Bounds on the spin states of a linear bridge between formally t₂g² and t₂g³ ions

The cluster has eight orbitals and nine electrons, with model parameters in eV:
- ion A: orbitals xz, yz and xy at ε = 1.8, with yz raised by 1; U = 4, J = 0.8
- ligand L: orbitals x and y at ε = −6; U = 4, J = 1.2
- ion B: orbitals xz, yz and xy at ε = −3.8, with yz raised by 1; U = 4, J = 0.8
Each atom has Σ εᵢnᵢ + U Σ nᵢ↑nᵢ↓, plus Kanamori's (U − 5J/2)nᵢnⱼ − 2J Sᵢ·Sⱼ + J(c†ᵢ↑c†ᵢ↓cⱼ↓cⱼ↑ + h.c.) for each pair of its orbitals. The hopping −t Σσ (c†ᵢσ cⱼσ + h.c.) has t = 0.7 for A(xz)–L(x), A(yz)–L(y), B(xz)–L(x) and B(yz)–L(y).

E(S) is this finite model's lowest energy with total spin S, measured from −12.4 eV, the rounded minimum without hopping. Which spin is lowest, and how much of the Hilbert space does a proof need?

Bounds are rounded outwards (lower ones down, upper ones up, after a tiny safety margin that can shift even round values). Unless stated otherwise, differences and percentages come from the printed numbers.

Write n(s) for an atom with n electrons and spin s. The atomic multiplets used below are
- A: 1(1/2) at 1.8; 2(1) at 5.2 and 6.2; 2(0) at 6.8; 3(3/2) at 11.2; 3(1/2) at 13.119, 13.6 and 15.681
- L: 2(1) at −11.6; 3(1/2) at −12; 4(0) at −12
- B: 2(1) at −6; 3(3/2) at −5.6; 3(1/2) at −3.2; 4(1) at −0.6 and 0.4

Sort the states of spin S into classes by the multiplet on each atom. If a state's parts have lengths xₖ, then ⟨H⟩ ≥ Σ fₖxₖ² − 2Σ τₖₗxₖxₗ, where fₖ is class k's atomic energy and τₖₗ, for l < k, is the norm of the hopping between two classes. So this comparison matrix's lowest eigenvalue bounds E(S) from below. H also conserves the parity of the electron count in each of {A(xz), L(x), B(xz)}, {A(yz), L(y), B(yz)}, A(xy) and B(xy), so each parity sector can have its own matrix, and E(S) is at least the least of their bounds. Numerically a lowest state lies in (even, odd, odd, odd) for S = 1/2, 3/2 and 5/2. There the matrix has 170 classes for S = 1/2, 132 classes for S = 3/2 and 41 classes for S = 5/2, of which the table lists the main ones.

class | A L B | f | τ to earlier rows, S = 1/2 | τ to earlier rows, S = 3/2 | τ to earlier rows, S = 5/2 | x² at the bound, S = 1/2 | true weight
1 | 2(1) 4(0) 3(3/2) | 0 | – | – | – | 0.915 | 0.934
2 | 1(1/2) 4(0) 4(1) | 1.6 | – | – | no such state | 0.007 | 0.005
3 | 2(0) 4(0) 3(3/2) | 1.6 | no such state | – | no such state | – | –
4 | 2(1) 4(0) 3(1/2) | 2.4 | – | – | no such state | 0.007 | <10⁻⁵
5 | 2(1) 3(1/2) 4(1) | 5 | 0.700 to 1, 0.857 to 2, 0.700 to 4 | 0.700 to 1, 0.857 to 2, 0.700 to 4 | 0.700 to 1 | 0.025 | 0.020
6 | 3(3/2) 4(0) 2(1) | 5.6 | – | – | – | 0.0004 | 0.00002
7 | 2(1) 3(1/2) 4(1) | 5.2 − 12 + 0.4 + 12.4 = 6 | 0.700 to 1, 0.700 to 4 | 0.700 to 1, 0.700 to 4 | 0.700 to 1 | 0.014 | 0.012
8 | 2(1) 3(1/2) 4(1) | 6.2 − 12 − 0.6 + 12.4 = 6 | 0.857 to 2 | 0.857 to 2 | – | 0.0003 | 0.0001
9 | 3(3/2) 3(1/2) 3(3/2) | 6 | 0.808 to 1, 0.808 to 6 | 0.808 to 1, 0.808 to 6 | 0.808 to 1, 0.808 to 6 | 0.017 | 0.016
10 | 2(0) 3(1/2) 4(1) | 6.6 | 0.495 to 2 | 0.495 to 2, 0.700 to 3 | no such state | 0.00009 | 0.00003
11 | 3(1/2) 3(1/2) 3(3/2) | 7.919 | 0.661 to 1 | 0.661 to 1, 0.661 to 3 | 0.661 to 1 | 0.007 | 0.007
12 | 3(1/2) 3(1/2) 3(3/2) | 8.4 | 0.572 to 1 | 0.572 to 1, 0.990 to 3 | 0.572 to 1 | 0.004 | 0.004
13 | 3(1/2) 3(1/2) 3(3/2) | 10.481 | 0.232 to 1 | 0.232 to 1, 0.232 to 3 | 0.232 to 1 | 0.0005 | 0.0005
14 | 3(3/2) 2(1) 4(1) | 11.4 | 0.808 to 5, 0.808 to 8, 0.700 to 9 | 0.808 to 5, 0.808 to 8, 0.700 to 9 | 0.639 to 5, 0.639 to 8, 0.700 to 9 | 0.0004 | 0.0003
the rest | … | … | … | … | … | 0.002 | 0.0008

With their entries unrounded, the whole matrices' lowest eigenvalues are at least −0.4153, −0.4279 and −0.3829. Next, keep all states below a cut in f. Alone they give an upper bound. Keeping their coupling to the rest, whose own block is replaced by floors from its comparison matrix, gives a lower bound. For S = 1/2 the cuts keep 1, 22, 87, 338 and 819 of 2352 states. The last row is a verified diagonalization, and the others took 78 s in all.

method | E(1/2) | E(3/2) | E(5/2)
classes by charge alone | ≥ −0.7006 | ≥ −0.6994 | ≥ −0.4435
classes by multiplet | ≥ −0.5277 | ≥ −0.5590 | ≥ −0.4293
classes by multiplet and parity | ≥ −0.4153 | ≥ −0.4279 | ≥ −0.3829
cut at 1 eV | [−0.416, 0.001] | [−0.428, 0.001] | [−0.383, 0.001]
cut at 3 eV | [−0.416, 0.001] | [−0.428, 0.001] | [−0.383, 0.001]
cut at 6 eV | [−0.416, −0.103] | [−0.428, −0.101] | [−0.383, −0.096]
cut at 10 eV | [−0.3975, −0.3685] | [−0.3927, −0.3661] | [−0.3824, −0.3620]
cut at 16 eV | [−0.3885, −0.3809] | [−0.3851, −0.3786] | [−0.3789, −0.3746]
all states | [−0.38710, −0.38709] | [−0.38380, −0.38379] | [−0.37818, −0.37817]

For S = 1/2 the multiplet bound in the sector shown misses the last row's upper end by 0.02821 eV, or 7.3% of |E(1/2)|, which measures the gain from hopping. Making the true state's couplings between classes all negative accounts for 4% of the unrounded slack; that part is interference around loops of classes. The ground state is a doublet, as the same diagonalization puts the spins not shown at or above 5.867 eV, and the quartet is 3.29 to 3.31 meV higher. Given its upper bound, the rows down to the cut at 16 eV already exclude the other spins shown. Comparing the bounds by multiplet and parity with each other would wrongly favour S = 3/2. Successive intervals from S = 1/2 are in the ratio 1 : 1.70, where a Heisenberg coupling gives 1 : 5/3 and pure double exchange gives equal ones.

With every hopping scaled, the bound by multiplet and parity and a numerical eigenvector give these brackets.

factor | E(1/2) | E(3/2) | E(5/2) | width/|E(1/2)|
0.25 | [−0.02433, −0.02422] | [−0.02438, −0.02421] | [−0.02421, −0.02418] | 0.45%
0.5 | [−0.0985, −0.0968] | [−0.0993, −0.0966] | [−0.09659, −0.09629] | 1.8%
1.5 | [−1.032, −0.870] | [−1.085, −0.855] | [−0.851, −0.827] | 19%
2 | [−2.085, −1.543] | [−2.171, −1.506] | [−1.490, −1.421] | 35%